Bounds on the pair-binding energy of a 12-site piece of the square lattice in the attractive Hubbard model

The sites, with one orbital each, lie on a square grid:

 1   2   3
 4   5   6   7
     8   9  10
        11  12

The 16 nearest-neighbour bonds are 1–2–3, 4–5–6–7, 8–9–10, 11–12, 1–4, 2–5, 3–6, 5–8, 6–9, 7–10, 9–11 and 10–12. The Hamiltonian is H = −Σ tᵢⱼhᵢⱼ + U Σ nᵢ↑nᵢ↓, where hᵢⱼ = Σσ (c†ᵢσ cⱼσ + h.c.) hops along a bond. The hopping tᵢⱼ is 0.3 on the diagonals 1–5, 2–4, 2–6, 3–5, 3–7, 4–8, 5–9, 6–8, 6–10, 7–9, 8–11, 9–12 and 10–11, and 1 on the other bonds, with U = −2.

E(N) is the lowest energy of this finite lattice model with N electrons and any spin. We bound Δ = E(12) + E(10) − 2E(11).

Bounds are rounded outwards (lower ones down, upper ones up). Differences and percentages come from the printed numbers.

The one-electron levels are −3.6167, −2.4004, −1.2943, −0.8709, −0.3630, 0.4273, 0.6757, 1.0216, 1.0596, 1.2258, 1.8765 and 2.2589, so 11 free electrons leave an open shell, with one in the orbital at 0.4273. Site by site, the frontier orbital is (0.49, 0.14, −0.04, −0.22, −0.44, 0, 0.04, 0, 0.44, −0.14, 0.22, −0.49) at 0.4273.

energy | N = 10 | N = 11 | N = 12 | second difference
free electrons | −17.0906 | −16.6633 | −16.2360 | 0.0000
least interaction energy | −10 | −10 | −12 | −2
best determinant found (upper bounds) | −21.366 | −21.757 | −22.553 | −0.405
Lanczos vector (upper bounds) | −22.052 | −22.401 | −23.262 | −0.512

The Lanczos vectors have spins 0, 1/2 and 0. To prove Δ < 0, a lower bound on E(11) must exceed the mean of its neighbours' upper bounds, −22.657. For each N we minimize ⟨H⟩ over moments for which ⟨A†B⟩ is a positive semidefinite matrix and ⟨A†(Σnᵢ − N)⟩ = 0, averaging over the symmetry (1↔12, 2↔10, 3↔7, 4↔11, 5↔9), and verify the dual solution in interval arithmetic. For N = 11 every multiplet has a member with total Sᶻ = ½, so that is fixed too. Rung 0 draws A and B from 1, cᵢσ, nᵢ, nᵢ↑nᵢ↓, cᵢ↑cᵢ↓ and the spins Sᵢ, and each later rung adds a family, all together with adjoints, spin-rotated images and i ↔ j.

rung | added | most moments | seconds | E(10) ≥ | E(11) ≥ | E(12) ≥ | Δ ≥ | Δ ≤
0 | – | 474 | 0.4 | −27.091 | −26.664 | −28.237 | −10.526 | 8.014
1 | nᵢ↓cᵢ↑ on the 12 sites | 680 | 0.5 | −22.586 | −23.178 | −24.104 | −1.888 | 1.042
2 | c†ⱼ↓cᵢ↑cᵢ↓ on the 16 nearest-neighbour bonds | 1757 | 8.2 | −22.547 | −23.100 | −24.042 | −1.787 | 0.886
3 | nᵢcⱼ↑ on the 16 nearest-neighbour bonds | 3574 | 31 | −22.332 | −22.803 | −23.638 | −1.168 | 0.292

No rung decides the sign of Δ, which the trial states put at −0.512. The last brackets on the three energies are 0.280, 0.402 and 0.376 wide, which makes that on Δ 1.460 wide, or 285% of the trial states' |Δ|.

Rung 2 gives these bounds when it is told less about the sector. With only the mean number fixed, it admits an equal mixture of 10 and 12 electrons, so no list of operators could prove Δ < 0.

rung 2 with | E(10) ≥ | E(11) ≥ | E(12) ≥ | Δ ≥ | Δ ≤
no condition on Sᶻ | −22.547 | −23.399 | −24.042 | −1.787 | 1.484
only ⟨Σnᵢ⟩ = N | −22.547 | −23.399 | −24.042 | −1.787 | 1.484

These are some of the last rung's uncertified moments, with the symmetry-averaged trial states' in brackets.

moment | N = 10 | N = 11 | N = 12
⟨n₁⟩ | 0.844 (0.847) | 1.040 (1.164) | 1.251 (1.375)
⟨n₂⟩ | 0.821 (0.802) | 0.890 (0.799) | 0.908 (0.818)
⟨n₃⟩ | 1.016 (1.075) | 1.008 (1.091) | 1.055 (1.104)
⟨n₄⟩ | 0.842 (0.835) | 0.918 (0.832) | 1.021 (0.918)
⟨n₅⟩ | 0.650 (0.622) | 0.805 (0.842) | 0.921 (1.018)
⟨n₆⟩ | 0.726 (0.695) | 0.760 (0.682) | 0.750 (0.682)
⟨n₈⟩ | 0.928 (0.944) | 0.917 (0.863) | 0.939 (0.853)
Σ⟨nᵢ↑nᵢ↓⟩ | 3.065 (2.859) | 3.530 (3.238) | 4.175 (3.975)

Around other electron numbers, rung 2 gives:

N | E(N) ≥ | E(N) ≤ | Δ ≥ | trial Δ | Δ ≤
7 | −18.449 | −17.921 | – | – | –
8 | −20.151 | −19.673 | −0.300 | 0.784 | 1.740
9 | −21.197 | −20.641 | −1.416 | −0.443 | 0.669
10 | −22.547 | −22.052 | −0.193 | 1.062 | 2.052
11 | −23.100 | −22.401 | −1.787 | −0.512 | 0.886
12 | −24.042 | −23.262 | −0.906 | 0.690 | 2.250
13 | −24.330 | −23.433 | −2.124 | −0.537 | 1.257
14 | −24.948 | −24.141 | −1.143 | 0.722 | 2.336
15 | −25.095 | −24.127 | – | – | –